30 free fermions in a floor plan of nine rectangles

· A B ·
C D E F
G H · I

The lettered columns are 2, 1, 3 and 1 wide, and the rows, from the top, 1, 3 and 1 high. Spinless fermions fill the lowest 30 levels λₙ of the continuum −∇² in their union, which has hard walls. Bound each level and the total energy. Is Weyl's two-term formula a bound?

Bounds are rounded outwards (lower ones down, upper ones up). Gaps and percentages come from the printed numbers.

With area 29, the Li–Yau bound on the sum is 2π×30²/29 ≥ 194.9. Cutting the region into rectangles, and freeing each side that isn't entirely wall, lowers every level. A rectangle's levels are π² times the sum of (half-waves/length)² along x and y:

piece | size | hard on | levels/π²
A | 1×1 | left, top | (1/2)² + (1/2)² = 1/2; too high: (1/2)² + (3/2)² = 5/2
BE | 3×4 | bottom, top | 0 + (1/4)² = 1/16; (1/3)² + (1/4)² = 25/144; 0 + (1/2)² = 1/4; (1/3)² + (1/2)² = 13/36; (2/3)² + (1/4)² = 73/144; 0 + (3/4)² = 9/16; (1/3)² + (3/4)² = 97/144; (2/3)² + (1/2)² = 25/36; 0 + 1 = 1; (2/3)² + (3/4)² = 145/144; 1 + (1/4)² = 17/16; (1/3)² + 1 = 10/9; 1 + (1/2)² = 5/4; too high: (2/3)² + 1 = 13/9
CDGH | 3×4 | left, bottom | (1/6)² + (1/8)² = 25/576; (1/6)² + (3/8)² = 97/576; (1/2)² + (1/8)² = 17/64; (1/2)² + (3/8)² = 25/64; (1/6)² + (5/8)² = 241/576; (1/2)² + (5/8)² = 41/64; (5/6)² + (1/8)² = 409/576; (1/6)² + (7/8)² = 457/576; (5/6)² + (3/8)² = 481/576; (1/2)² + (7/8)² = 65/64; (5/6)² + (5/8)² = 625/576; (1/6)² + (9/8)² = 745/576; too high: (7/6)² + (1/8)² = 793/576
F | 1×3 | right, top | (1/2)² + (1/6)² = 5/18; (1/2)² + (1/2)² = 1/2; (1/2)² + (5/6)² = 17/18; too high: (1/2)² + (7/6)² = 29/18
I | 1×1 | left, right, bottom | 1 + (1/2)² = 5/4; too high: 1 + (3/2)² = 13/4

Hard partitions raise every level:

piece | size | levels/π²
ABDE | 4×4 | (1/4)² + (1/4)² = 1/8; (1/4)² + (1/2)² = 5/16; (1/2)² + (1/4)² = 5/16; (1/2)² + (1/2)² = 1/2; (1/4)² + (3/4)² = 5/8; (3/4)² + (1/4)² = 5/8; (1/2)² + (3/4)² = 13/16; (3/4)² + (1/2)² = 13/16; (1/4)² + 1 = 17/16; 1 + (1/4)² = 17/16; (3/4)² + (3/4)² = 9/8; (1/2)² + 1 = 5/4; 1 + (1/2)² = 5/4; (3/4)² + 1 = 25/16; 1 + (3/4)² = 25/16; (1/4)² + (5/4)² = 13/8; (5/4)² + (1/4)² = 13/8; (1/2)² + (5/4)² = 29/16; (5/4)² + (1/2)² = 29/16; too high: 1 + 1 = 2
CG | 2×4 | (1/2)² + (1/4)² = 5/16; (1/2)² + (1/2)² = 1/2; (1/2)² + (3/4)² = 13/16; 1 + (1/4)² = 17/16; (1/2)² + 1 = 5/4; 1 + (1/2)² = 5/4; 1 + (3/4)² = 25/16; (1/2)² + (5/4)² = 29/16; too high: 1 + 1 = 2
FI | 1×4 | 1 + (1/4)² = 17/16; 1 + (1/2)² = 5/4; 1 + (3/4)² = 25/16; too high: 1 + 1 = 2
H | 1×1 | too high: 1 + 1 = 2

Crouzeix–Raviart levels μₙ on triangles of diameter at most h give 1/λₙ ≤ 1/μₙ + (0.1893h)² (Liu). This proves λ₃₅ ≥ 18.1, which lets the Lehmann–Goerisch method turn 34 piecewise polynomial Ritz functions into lower bounds. Level by level, there are four lower bounds and two upper ones:

n | ≥ cut | ≥ enclosing 7×5 box | ≥ Liu | ≥ Lehmann | ≤ Ritz | ≤ partitioned
1 | 0.42 | 0.59 | 0.87 | 0.88121 | 0.88123 | 1.24
2 | 0.61 | 1.20 | 1.48 | 1.49031 | 1.49032 | 3.09
3 | 1.66 | 1.78 | 2.34 | 2.35015 | 2.35017 | 3.09
4 | 1.71 | 2.20 | 2.96 | 2.97521 | 2.97523 | 3.09
5 | 2.46 | 2.38 | 3.31 | 3.32707 | 3.32709 | 4.94
6 | 2.62 | 3.39 | 4.05 | 4.07112 | 4.07113 | 4.94
7 | 2.74 | 3.61 | 4.23 | 4.26500 | 4.26502 | 6.17
8 | 3.56 | 3.75 | 5.52 | 5.56629 | 5.56631 | 6.17
9 | 3.85 | 4.35 | 5.80 | 5.84932 | 5.84934 | 8.02
10 | 4.12 | 4.80 | 6.29 | 6.34395 | 6.34397 | 8.02
11 | 4.93 | 5.36 | 6.46 | 6.51544 | 6.51546 | 8.02
12 | 4.93 | 5.43 | 6.69 | 6.74193 | 6.74195 | 10.49
13 | 5.00 | 6.51 | 7.98 | 8.04820 | 8.04822 | 10.49
14 | 5.55 | 6.61 | 8.23 | 8.30412 | 8.30415 | 10.49
15 | 6.32 | 6.77 | 8.53 | 8.62354 | 8.62359 | 10.49
16 | 6.64 | 7.12 | 9.68 | 9.79753 | 9.79758 | 11.11
17 | 6.85 | 7.64 | 10.03 | 10.15718 | 10.15723 | 12.34
18 | 7.00 | 8.12 | 10.43 | 10.55705 | 10.55710 | 12.34
19 | 7.83 | 8.58 | 10.57 | 10.69364 | 10.69369 | 12.34
20 | 8.24 | 8.83 | 11.13 | 11.26871 | 11.26879 | 12.34
21 | 9.32 | 9.53 | 11.28 | 11.42332 | 11.42340 | 12.34
22 | 9.86 | 10.07 | 11.75 | 11.89431 | 11.89442 | 15.43
23 | 9.93 | 10.26 | 12.67 | 12.84024 | 12.84040 | 15.43
24 | 10.02 | 10.67 | 13.43 | 13.61210 | 13.61243 | 15.43
25 | 10.48 | 10.80 | 13.54 | 13.74152 | 13.74178 | 15.43
26 | 10.70 | 11.35 | 14.06 | 14.26049 | 14.26077 | 16.04
27 | 10.96 | 11.44 | 14.45 | 14.65563 | 14.65603 | 16.04
28 | 12.33 | 11.68 | 15.29 | 15.55500 | 15.55580 | 17.89
29 | 12.33 | 13.09 | 15.87 | 16.13764 | 16.13861 | 17.89
30 | 12.76 | 13.28 | 16.04 | 16.32993 | 16.33118 | 17.89

Below, bracketing sums the cut and partitioned columns, and the finer Liu row and the last row sum theirs. The other rows are separate runs. Rows with a polynomial degree use Lehmann–Goerisch and Ritz, on meshes that are plain or graded towards the re-entrant corners. Liu's totals are compared with the last upper bound.

method | size | total ≥ | total ≤ | gap/upper | time
bracketing | 5 and 4 pieces | 195 | 320 | 39% | –
Liu, h = 0.56 | 738 edges | 226.8 | – | 15% | 0.2 s
Liu, h = 0.14 | 12168 edges | 264.9 | – | 1.3% | 4.8 s
degree 2 | 227 functions | no bound, as Ritz value 34 is 19.22 | 280.8 | – | 20 ms
degree 3 | 532 functions | 260.4 | 269.4 | 3.3% | 90 ms
degree 3, graded | 958 functions | 263.0 | 269.0 | 2.2% | 0.1 s
degree 5, graded | 3946 functions | 268.2771 | 268.2824 | 0.0020% | 0.5 s

With perimeter 26, Weyl's (29λ − 26√λ)/(4π) = n − 1/2 gives 1.20, 1.88, 2.50, 3.09, 3.67, 4.23, 4.78, 5.32, 5.85, 6.38, 6.91, 7.43, 7.94, 8.46, 8.97, 9.48, 9.98, 10.5, 11.0, 11.5, 12.0, 12.5, 13.0, 13.5, 14.0, 14.5, 14.9, 15.4, 15.9, 16.4. It is over 0.6% too high for n = 1, 2, 3, 4, 5, 6, 7, 11, 12, 14, 15, 19, 20, 21, 22, 23, 25, 26 and 27 and over 0.6% too low for n = 8, 13, 16, 17, 24, 28 and 29, so it bounds the levels from neither side. Its total is 273.